Weighted clusters for the SU(3) Heisenberg model on the pendant-spin ruby lattice, J = (1, 1, 1)

SU(3) spins, each with three colours, sit on the infinite ruby lattice with one extra site hanging from every site. Its 2D cell has twelve sites (A1 to A6, B1 to B6), and A4(0,1) is A4 shifted by (0,1) cells. Each cell's 18 bonds form three symmetry classes:
class 1, J₁ = 1: A1–A3, A1–A6, A2–A4, A2–A5, A3–A6, A4–A5 (making triangles)
class 2, J₂ = 1: A1–A2, A1–A4(0,1), A2–A3(−1,0), A3–A5(0,1), A4–A6(−1,0), A5–A6 (making hexagons)
class 3, J₃ = 1: A1–B1, A2–B2, A3–B6, A4–B3, A5–B4, A6–B5 (to the pendant sites, making dimers)
H = Σ J Pᵢⱼ counts each bond once. Pᵢⱼ swaps two sites' colours. Bound the ground-state energy per site, e.

Bounds are rounded outwards (lower ones down, upper ones up). Unless stated otherwise, gaps and percentages come from the printed numbers.

Let p₁, p₂, p₃ be the means of ⟨P⟩ over each class. Then e = 0.5 p₁ + 0.5 p₂ + 0.5 p₃. The contents of Young diagrams with at most three rows show p₃ ≥ −1 on a bond and 2p₁ + 2p₂ + p₃ ≥ −2 on a five-arm star (A1, A2, A3, A6, B1, A4(0,1)). Multiplying by 0.25 and 0.25 and summing gives e ≥ −0.7500.

Any state bounds e from above. These repeat a unit along the given cell vectors, perhaps with commuting or disjoint gates on top, so that interval arithmetic can evaluate them on the infinite lattice.
optimized unit | repeated by | e ≤
twelve unentangled spins | (1,0) (0,1) | 10⁻⁶
two 6-site clusters | (1,0) (0,1) | −0.4002
two 10-site and four 1-site clusters joined by five 3-site and two 2-site gates | (1,0) (1,−2) | −0.4637

For Anderson's cluster bound, spread one cell's total couplings, 6 for p₁, 6 for p₂ and 6 for p₃, over the matching terms in a cluster, to make an operator W. Averaged over its symmetry copies, ⟨W⟩ = 12e in the ground state, so e ≥ λ/12 for its lowest eigenvalue λ. The weights can be tuned, and other terms added with weights that cancel over equivalent places, since neither changes that average. These are four of 20 clusters tried with tuned weights, each the best trade-off of bound and simplicity in its size range, except II, picked as a weaker contrast:
I, A1 with its five neighbours and two further sites: A1, B1, A3, A6, A2, A4(0,1), A2(1,0), A4(1,0)
II, a square with four of its ten neighbours: A1, A2, A5, A6, B1, B2, B4, B5
III, A1 with its five neighbours and four further sites: A1, B1, A3, A6, A2, A4(0,1), A5, A5(0,1), B5, B6
IV, B1 with its one neighbour and nine further sites: B1, A1, A3, A6, A2(1,0), A4(1,0), A5(1,0), A2, A4(0,1), B2, B3(0,1)

The table has certified lower bounds on e, with the number of free weights in brackets. The gap is from a row's best bound to the best trial state's energy, relative to 0.9637, that state's depth below the infinite-temperature energy 0.5.
cluster | sites | bonds by class | equal weights | tuned weights | added pair terms | added three-site terms | gap | seconds
I | 8 | 4+4+1 | −0.8289 | −0.7112 (3) | −0.6999 (5) | −0.6982 (10) | 24% | 0.5
II | 8 | 2+2+4 | −0.8160 | none free | none free | none free | 37% | <0.1
III | 10 | 5+4+3 | −0.8306 | −0.6946 (4) | −0.6897 (12) | not run | 23% | 2
IV | 11 | 6+4+3 | −0.8853 | −0.6819 (5) | −0.6547 (9) | not run | 20% | 14
On IV, tuned weights close 48% of the gap from −0.8853 and added pair terms 6.5%.

Number the sites of IV from 1 to 11. Each row's terms share its weight evenly.
for | terms | equal weight | mean in a ground state of that W | tuned weight
p₁ | 2–3, 2–4 | 2 | −0.236 | 5.66
p₁ | 3–4 | 1 | −0.527 | 0.32
p₁ | 5–6 | 1 | −0.527 | 0.01
p₁ | 5–7, 6–7 | 2 | −0.880 | 0.01
p₂ | 2–8, 2–9 | 3 | −0.277 | 5.95
p₂ | 3–5, 4–6 | 3 | −0.459 | 0.05
p₃ | 1–2 | 2 | −0.651 | 4.55
p₃ | 8–10, 9–11 | 4 | −0.957 | 1.45
Equal weights let p₁ be −0.880 on 5–7 but −0.236 on the equivalent 2–3. Tuning gives these two terms the weights 0.0050 and 2.8, and both means become −0.299 in a mixture of the tuned W's lowest states. For the Young diagrams [4,4,3], [5,4,2], [5,3,3], [5,5,1], [6,4,1], W's lowest levels are −8.1846, −8.1803, −8.1736, −8.1647, −8.1558, and no other sector goes below the least of them. With these rounded weights, interval Cholesky factorization proves W ≥ −8.1846, so e ≥ −0.6821. The table's −0.6819 comes from a separate certificate, with the weights tuned to seven decimals.

That optimum still tells apart operators that the lattice makes equivalent. Added terms equalize the sets (a), (b) and (c) in turn.
set | added terms | mean just before its turn | weight
(a) | P on 1–8, 1–9 | −0.136 | −0.87
(a) | P on 2–10, 2–11 | 0.480 | 0.87
(b) | P on 2–5, 2–6 | 0.469 | −0.15
(b) | P on 3–7, 4–7 | 0.254 | −0.02
(b) | P on 3–8, 4–9 | 0.601 | 0.17
(c) | P on 3–6, 4–5 | 0.182 | −0.11
(c) | P on 3–9, 4–8 | 0.664 | 0.11
The eight earlier weights are now 5.52, 0.46, 0.01, 0.01, 5.93, 0.07, 5.88, 0.12. With this rounding, W ≥ −7.8567, so e ≥ −0.6548, a gain of 0.0273. With unrounded weights, the three steps bring 89.9%, 1.6% and 8.5% of the gain. The table's −0.6547 comes from a separate certificate, with the weights tuned to seven decimals.

The best lower bound is the table's entry for IV with added pair terms, whose certificate isn't printed. So −0.6547 ≤ e ≤ −0.4637, which is 0.4637 to 0.6547 below the unentangled state's 0.
uncertified mean | optimum of cluster IV | best trial state | difference × coefficient in e
p₁ | −0.3148 | −0.2599 | 0.0275
p₂ | −0.2440 | −0.0274 | 0.1083
p₃ | −0.7505 | −0.6401 | 0.0552
The last column adds up to 0.1910, which is cluster IV's gap.

Retuning cluster I, without added terms, at other values of J₂ gives these bounds, beside its uncertified means:
J₂ | e ≥ | p₁ | p₂ | p₃
0.25 | −0.6413 | −0.43 | 0.07 | −0.87
0.5 | −0.6469 | −0.32 | −0.14 | −0.90
0.75 | −0.6729 | −0.22 | −0.26 | −0.92
1.25 | −0.7578 | −0.08 | −0.40 | −0.94
1.5 | −0.8097 | −0.03 | −0.43 | −0.94
2 | −0.9226 | 0.02 | −0.52 | −0.83
Used as a trial state at another J₂, the original ground state has energy e + (0.5 p₂)(J₂ − 1), which can't be below that row's bound. Since e ≤ −0.4637, J₂ = 2 gives p₂ ≥ (−0.9226 + 0.4637)/0.5 ≥ −0.918 and J₂ = 0.25 gives p₂ ≤ (−0.6413 + 0.4637)/(−0.375) ≤ 0.474.